A local average in the repulsive lattice gas on the Cairo pentagonal lattice

The infinite Cairo pentagonal lattice has sites A to F in each cell (x,y). The bonds are A–B, A–C, A–E(0,−1), B–C(1,0), B–D, B–F(0,−1), C–E, D–E, D–F, E–F(−1,0) and their translates, where a bare letter means cell 0. Each site holds n = 0 or 1 particles. The Boltzmann weight has a factor (1/5)^(nᵢnⱼ) for each bond and 2^nᵢ for each site. Bound ⟨nᵢ⟩ on site D, averaged over the lattice's symmetries, in any periodic Gibbs state.

Bounds are rounded outwards (lower ones down, upper ones up), and the gaps between them come from the printed numbers.

Averaging over lattice symmetries keeps a state Gibbs. In a Gibbs state any finite set of free sites has Boltzmann probabilities given its boundary (the Dobrushin–Lanford–Ruelle equations), but the boundary's distribution is unknown. So any quantity's average lies between its least and greatest conditional mean, and terms that average to zero by symmetry may be added to it first. The tables give these conditional means, with one boundary state for each distinct row of means, and in each ⟨X⟩ is the wanted average.

Let site 0 = A be free, with the boundary 1 = B, 2 = C, 3 = E(0,−1). Take X = n₀ and Y = n₂. By symmetry ⟨X⟩ = ⟨Y⟩.
boundary | odds 0:1 | X | Y | X − (1/14)(X − Y) | X − (3/11)(X − Y)
000 | 1:2 | 2/3 | 0 | 0.619 | 16/33
001 | 5:2 | 2/7 | 0 | 0.265 | 0.208
010 | 5:2 | 2/7 | 1 | 0.337 | 0.481
011 | 25:2 | 2/27 | 1 | 0.140 | 0.327
101 | 25:2 | 2/27 | 0 | 13/189 | 0.054
111 | 125:2 | 2/127 | 1 | 0.086 | 0.284
X − (1/14)(X − Y) is least at 101, so ⟨X⟩ ≥ 13/189. X − (3/11)(X − Y) is greatest at 000, so ⟨X⟩ ≤ 16/33.

Let sites 0 = A and 1 = B be free, with the boundary 2 = C, 3 = E(0,−1), 4 = C(1,0), 5 = D, 6 = F(0,−1). Take X = n₀, Y = n₂, V = n₀n₁ and W = n₀n₃. By symmetry ⟨X⟩ = ⟨Y⟩ and ⟨V⟩ = ⟨W⟩.
boundary | odds 00:01:10:11 | X | Y | V | W | X − (3/16)(X − Y) − (15/14)(V − W) | X − (3/11)(X − Y) − (20/21)(V − W)
00000 | 5:10:10:4 | 14/29 | 0 | 4/29 | 0 | 0.2445 | 0.220
00001 | 25:10:50:4 | 54/89 | 0 | 4/89 | 0 | 0.445 | 0.398
00011 | 125:10:250:4 | 254/389 | 0 | 4/389 | 0 | 0.520 | 0.465
00111 | 625:10:1250:4 | 0.66384 | 0 | 4/1889 | 0 | 0.537 | 0.4808
01000 | 25:50:10:4 | 14/89 | 0 | 4/89 | 14/89 | 0.248 | 0.221
01001 | 125:50:50:4 | 54/229 | 0 | 4/229 | 54/229 | 0.426 | 0.379
01011 | 625:50:250:4 | 254/929 | 0 | 4/929 | 254/929 | 0.510 | 0.455
01111 | 3125:50:1250:4 | 0.2831 | 0 | 4/4429 | 0.2831 | 0.532 | 0.475
10000 | 25:50:10:4 | 14/89 | 1 | 4/89 | 0 | 0.267 | 0.344
10001 | 125:50:50:4 | 54/229 | 1 | 4/229 | 0 | 0.360 | 0.428
10011 | 625:50:250:4 | 254/929 | 1 | 4/929 | 0 | 0.405 | 0.467
10111 | 3125:50:1250:4 | 0.2831 | 1 | 4/4429 | 0 | 0.417 | 0.478
11000 | 125:250:10:4 | 14/389 | 1 | 4/389 | 14/389 | 0.24428 | 0.323
11001 | 625:250:50:4 | 54/929 | 1 | 4/929 | 54/929 | 0.292 | 0.366
11011 | 3125:250:250:4 | 0.070 | 1 | 4/3629 | 0.070 | 0.318 | 0.389
11111 | 15625:250:1250:4 | 0.073 | 1 | 4/17129 | 0.073 | 0.325 | 0.395
X − (3/16)(X − Y) − (15/14)(V − W) is least at 11000, so ⟨X⟩ ≥ 0.2442. X − (3/11)(X − Y) − (20/21)(V − W) is greatest at 00111, so ⟨X⟩ ≤ 0.4808.

Let sites 0 = A, 1 = B and 2 = C(1,0) be free, with the boundary 3 = C, 4 = E(0,−1), 5 = D, 6 = F(0,−1), 7 = A(1,0), 8 = E(1,0). Take X = (n₀ + n₂)/2, Y = (n₃ + n₇)/2, V = (n₀n₄ + n₂n₈)/2 and W = (n₁n₅ + n₁n₆)/2. By symmetry ⟨X⟩ = ⟨Y⟩ and ⟨V⟩ = ⟨W⟩.
boundary | X | Y | V | W | X − (11/28)(X − Y) + (43/32)(V − W) | X − (7/23)(X − Y) + (12/11)(V − W)
000000 | 178/323 | 0 | 0 | 0 | 0.335 | 0.383
000001 | 106/301 | 0 | 89/903 | 0 | 0.346 | 0.353
000010 | 106/301 | 1/2 | 0 | 0 | 0.410 | 0.397
000011 | 0.2677 | 1/2 | 89/3803 | 0 | 0.390 | 0.364
000100 | 0.636 | 0 | 0 | 49/1223 | 0.332 | 0.399
000101 | 0.4389 | 0 | 0.1295 | 9/143 | 0.356 | 0.378
000110 | 0.439 | 1/2 | 0 | 9/143 | 0.378 | 0.389
000111 | 0.338 | 1/2 | 0.033 | 0.075 | 0.345 | 0.341
001100 | 0.6601 | 0 | 0 | 98/5723 | 0.378 | 0.441
001101 | 0.4679 | 0 | 0.1399 | 18/643 | 0.434 | 0.4476
001110 | 0.468 | 1/2 | 0 | 18/643 | 0.443 | 0.447
001111 | 0.363 | 1/2 | 0.036 | 0.034 | 0.420 | 0.407
010001 | 0.1707 | 0 | 0.1707 | 0 | 0.333 | 0.305
010010 | 0.1707 | 1/2 | 0.0854 | 0 | 0.415 | 0.364
010011 | 0.09997 | 1/2 | 0.09997 | 0 | 0.391 | 0.331
010101 | 0.245 | 0 | 0.245 | 0.096 | 0.349 | 0.333
010110 | 0.2450 | 1/2 | 0.1225 | 0.0961 | 0.381 | 0.351
010111 | 0.1495 | 1/2 | 0.1495 | 0.1125 | 0.337 | 0.297
011101 | 0.276 | 0 | 0.276 | 0.045 | 0.478 | 0.444
011110 | 0.2761 | 1/2 | 0.1380 | 0.0454 | 0.488 | 0.445
011111 | 0.1725 | 1/2 | 0.1725 | 0.0549 | 0.459 | 0.400
100010 | 0.1707 | 1 | 0 | 0 | 0.496 | 0.423
100011 | 0.09997 | 1 | 0.01977 | 0 | 0.480 | 0.395
100110 | 0.2450 | 1 | 0 | 0.0961 | 0.412 | 0.370
100111 | 0.1495 | 1 | 0.0305 | 0.1125 | 0.373 | 0.319
101110 | 0.2761 | 1 | 0 | 0.0454 | 0.499 | 0.447
101111 | 0.1725 | 1 | 0.0354 | 0.0549 | 0.471 | 0.403
110011 | 0.037 | 1 | 0.037 | 0 | 0.465 | 0.370
110111 | 0.058825 | 1 | 0.058825 | 0.130723 | 0.33196 | 0.267
111111 | 0.0702 | 1 | 0.0702 | 0.0661 | 0.441 | 0.358
X − (11/28)(X − Y) + (43/32)(V − W) is least at 110111, so ⟨X⟩ ≥ 0.3319. X − (7/23)(X − Y) + (12/11)(V − W) is greatest at 001101, so ⟨X⟩ ≤ 0.4476.

Using every such identity gives a linear program for the boundary states' probabilities. Each row below adds one set of free sites, which replaces any that it contains. Gaps are relative to |⟨nᵢ⟩|, which is 0.386 at the last row's midpoint.
region added | unknowns | ⟨nᵢ⟩ ≥ | ⟨nᵢ⟩ ≤ | gap | time
each single site | 12 | 0.323 | 0.422 | 26% | 0.01 s
A, C | 13 | 0.329 | 0.408 | 20% | 0.01 s
A, B | 39 | 0.376 | 0.395 | 4.9% | 0.02 s
A, B, C(1,0) | 43 | 0.3817 | 0.3910 | 2.4% | 0.02 s
B(−1,0), A, C | 100 | 0.3840 | 0.3883 | 1.1% | 0.04 s
F(−1,−1), B(−1,0), A, C | 100 | 0.3842 | 0.3881 | 1.0% | 0.04 s
F(0,−1), A, B, A(1,0), C(1,0) | 128 | 0.3848 | 0.3866 | 0.47% | 0.05 s
D(0,−1), F(0,−1), A, B, A(1,0), C(1,0) | 128 | 0.3851 | 0.3865 | 0.36% | 0.09 s
F(0,−1), A, B, C, D, A(1,0), C(1,0) | 264 | 0.3851 | 0.3864 | 0.34% | 0.5 s
D(0,−1), F(0,−1), A, B, C, D, A(1,0), C(1,0) | 256 | 0.3851 | 0.3864 | 0.34% | 0.9 s

In row 8, the range is [0.1016, 0.6274] from one region and its own symmetries alone, [0.3577, 0.4034] with identities between single sites and [0.3850, 0.3866] with those between pairs. The largest shifts, in total variation, that each neighbour alone can cause in a site's distribution sum to as much as 4×8/21 ≈ 1.52, so Dobrushin's criterion does not apply. With the weight (1/5)^(nᵢnⱼ) changed to w^(nᵢnⱼ), row 8 gives [0.3491, 0.3530] at w = 1/15, [0.3653, 0.3677] at w = 1/8, [0.4201, 0.4206] at w = 1/3 and [0.4682, 0.4683] at w = 1/2.